Do 3pσ and 3dπ cross in CB¹⁰⁺?

An electron in ℝ³ has H = −½Δ − 6/r_A − 5/r_B in atomic units, with A and B fixed R apart. In ξ = (r_A+r_B)/R and η = (r_B−r_A)/R, the level 3pσ has axial angular momentum m = 0, one node in ξ and one node in η, and 3dπ has m = 1, no node in ξ and one node in η (the names are those of the united atom). Are their energies E(R) ever equal?

Bounds are rounded outwards (lower ones down, upper ones up). The column "apart by at least" and the percentage come from the printed bounds.

3pσ starts from charge 11's 3p as −121/18 − (484/27)R². 2sσ and 3pσ never cross, so at large R they end at −9/2 (n = 2 on A) and −25/8 (n = 2 on B), 3pσ with parabolic numbers n₁ = 1, n₂ = 0. There it is about −25/8 − 6/R + 18/(5R²).
3dπ starts from charge 11's 3d as −121/18 − (242/189)R². 2pπ and 3dπ never cross, so at large R they end at −9/2 (n = 2 on A) and −25/8 (n = 2 on B), 3dπ with parabolic numbers n₁ = 0, n₂ = 0. There it is about −25/8 − 6/R.
These series put 3pσ lower at small R and 3dπ lower at large R.

With E = −2p²/R², 2r_Ar_B(H−E) is the sum of X = −∂(ξ²−1)∂ + m²/(ξ²−1) + p²(ξ²−1) − 11Rξ on ξ > 1 and Y = −∂(1−η²)∂ + m²/(1−η²) + p²(1−η²) − Rη on |η| < 1. 3pσ pairs X's second eigenvalue α with Y's second β, and 3dπ the lowest with the second. As α + β grows with p and vanishes at the level, a level is above a trial energy exactly when its α + β > 0 there. On Laguerre and Legendre series, X and Y are diagonal plus a sum of squares. Dropping the squares beyond a cut gives exact floors under α and β, and zeroing the coefficients beyond it gives ceilings.
At R = 0.8 and p = 1.5, 3pσ has α ≤ −3.2 and β ≤ 3.0, so α + β ≤ −0.2; 3dπ has α ≥ −7.21 and β ≥ 7.28, so α + β ≥ 0.07. So 3pσ < −2(1.5/0.8)² < 3dπ.
At R = 1.2 and p = 2.19, 3pσ has α ≥ −4.0 and β ≥ 4.2, so α + β ≥ 0.2; 3dπ has α ≤ −8.9 and β ≤ 8.8, so α + β ≤ −0.1. So 3dπ < −2(2.19/1.2)² < 3pσ.
Hence they cross between 0.8 and 1.2. At 1.2, cuts at N Laguerre and L Legendre terms give:
N | L | 3dπ | 3pσ | apart by at least | time
3 | 3 | [−8.40, −6.71] | [−7.05, −6.44] | overlap | 10 ms
3 | 5 | [−6.787, −6.775] | [−6.512, −6.502] | 0.263 | 9 ms
3 | 7 | [−6.777, −6.776] | [−6.503, −6.502] | 0.273 | 10 ms

Bisecting [0.8, 1.2], with cuts that enclose each level to 1/30 of their difference before rounding:
R | 3pσ | 3dπ | lower | N, L (each the larger of the two levels')
1 | [−6.846, −6.845] | [−6.904, −6.903] | 3dπ | 3, 6
0.9 | [−7.024, −7.023] | [−6.949, −6.945] | 3pσ | 3, 6
0.95 | [−6.9344, −6.9343] | [−6.9265, −6.9264] | 3pσ | 3, 6
0.98 | [−6.881, −6.880] | [−6.913, −6.912] | 3dπ | 3, 6
0.96 | [−6.9166, −6.9164] | [−6.9222, −6.9220] | 3dπ | 3, 6
0.955 | [−6.9255, −6.9254] | [−6.9243, −6.9242] | 3pσ | 4, 6
0.958 | [−6.9201, −6.9200] | [−6.9231, −6.9229] | 3dπ | 3, 6
A crossing lies in [0.955, 0.958], a range of 0.31%. The product RE falls as R grows, by the virial theorem, so the energy there is between 0.958×(−6.9201)/0.955 ≥ −6.942 and 0.955×(−6.9254)/0.958 ≤ −6.903, using long cuts for 3pσ's floor at 0.958 and its ceiling at 0.955.

There, uncertified, 3pσ has kinetic energy 5.22, ⟨ξ⟩ = 1.84 and ⟨η⟩ = −0.40 in its eigenfunctions of X and Y, and 3dπ has 6.51, 1.80 and −0.06, so the slopes differ by 1.29/0.955 ≈ 1.4.

Since RE falls, on a stretch [x, y] the difference 3pσ − 3dπ is at least (y × 3pσ's floor at y − x × 3dπ's ceiling at x)/y:
on [2.24, 2.5], (2.24×5.75 − 2.5×5.08)/2.5 ≥ 0.0720;
on [2, 2.24], (2×6 − 2.24×5.27)/2.24 ≥ 0.0871;
on [1.79, 2], (1.79×6.22 − 2×5.48)/2 ≥ 0.0869;
on [1.62, 1.79], (1.62×6.39 − 1.79×5.69)/1.79 ≥ 0.0931;
on [1.49, 1.62], (1.49×6.52 − 1.62×5.89)/1.62 ≥ 0.106;
on [1.39, 1.49], (1.39×6.61 − 1.49×6.07)/1.49 ≥ 0.0963;
on [1.305, 1.39], (1.305×6.69 − 1.39×6.21)/1.39 ≥ 0.0708;
on [1.2, 1.239], (1.2×6.77 − 1.239×6.44)/1.239 ≥ 0.116.
With one more such stretch, not shown, that excludes a crossing from 1.2 to 2.5.